An exciton in one subband of a thick well

The attraction v is the mean of 1/√(r² + z²) over a Gaussian separation z with standard deviation w = 0.1. In excitonic units the relative motion in the continuum plane has H = −½∇² + V, with V = −v. Enclose E, the third level with angular momentum m = 1.

Bounds are rounded outwards (lower ones down, upper ones up), and coefficients so as to lower each tangent and raise the parabola. Gaps and percentages come from the printed numbers.

On radial functions, with measure r dr, H = −½(d²/dr² + (1/r)d/dr) + 0.5/r² + V. Near 0, v ≈ 7.979 ln(0.2119/r), and far out v ≈ 1/r − 0.005/r³. Since V ≥ −1/r, the Coulomb level with two nodes, n = 7/2, gives E ≥ −1²/(2·3.5²) = −2/49. V is convex in 1/r, so it lies above its tangent at r = 12, −0.00001 − 0.9999/r. Hence E ≥ −0.00001 − 0.9999²/(2·3.5²) ≥ −0.04082. V is concave in r², so it lies below the parabola −0.04054 + 0.000009871r² that touches at r = 37. Its frequency is ω = √0.000019742, so E ≤ −0.04054 + 6ω ≤ −0.01388.

Some values, each from the unrounded v:
r | r·v | V | tangent | parabola
0.5 | 0.982 | −1.96 | −2.00 | −0.0405
2 | 0.999 | −0.499 | −0.500 | −0.0405
5 | 1.00 | −0.200 | −0.200 | −0.0403
9 | 1.00 | −0.111 | −0.111 | −0.0397
10 | 1.00 | −0.100 | −0.100 | −0.0396
20 | 1.00 | −0.0500 | −0.0500 | −0.0366
30 | 1.00 | −0.0333 | −0.0333 | −0.0317
50 | 1.00 | −0.0200 | −0.0200 | −0.0159
90 | 1.00 | −0.0111 | −0.0111 | 0.0394

Temple's E ≥ ⟨H⟩ − variance/(ρ − ⟨H⟩) needs a floor ρ under all but three levels of m = 1. The tangent at r = 20, with n = 9/2, gives −0.00001 − 1²/(2·4.5²) ≥ −0.02471. That is used as ρ.

Lehmann's and Ritz's bounds from r (1 + αr)exp(−αr), with a geometric sequence of α chosen afresh in each row. The moments (uncertified) are Ritz's, and the variance is that of the mixture with the highest Temple bound. Gaps are relative to the binding at the best upper bound.
functions | first α | ratio | ⟨r⟩ | ⟨v⟩ | variance | lower | upper | gap/binding | seconds, given the α
3 | 0.17 | 1.5 | 26.2 | 0.0457 | 1.0e-4 | −0.046 | −0.034 | 0.29 | 0.01
4 | 0.2 | 1.2 | 19.9 | 0.0631 | 6.5e-5 | −0.0414 | −0.0374 | 0.098 | 0.01
5 | 0.2 | 1.2 | 18.7 | 0.0736 | 6.0e-5 | −0.0410 | −0.0391 | 0.047 | 0.01
7 | 0.1 | 1.5 | 18.1 | 0.0804 | 6.0e-5 | −0.04110 | −0.04061 | 0.012 | 0.02
10 | 0.2 | 1.2 | 18.1 | 0.0810 | 5.7e-5 | −0.04086 | −0.04066 | 0.0049 | 0.03
14 | 0.1 | 1.5 | 18.1 | 0.0812 | 7.7e-7 | −0.0406999 | −0.0406972 | 6.6e-5 | 0.03
19 | 0.2 | 1.3 | 18.1 | 0.0812 | 8.9e-8 | −0.04069798 | −0.04069756 | 1.0e-5 | 0.04

So −0.04069798 ≤ E ≤ −0.04069756. Half of the variance comes from r < 11 with three functions, and from r < 32 with 19. Relative to the binding energy, the earlier lower bounds fall short of the best upper one by 0.29% (Coulomb) and 0.30% (tangent).

Varying w:
w | tangent | parabola | lower | upper
0.035 | −0.04083 | −0.01387 | −0.040814 | −0.040798
0.07 | −0.04083 | −0.01387 | −0.040758 | −0.040753
0.1 | −0.04082 | −0.01388 | −0.040698 | −0.040697
0.14 | −0.04083 | −0.01388 | −0.040607 | −0.040604
0.28 | −0.04081 | −0.01387 | −0.040183 | −0.040180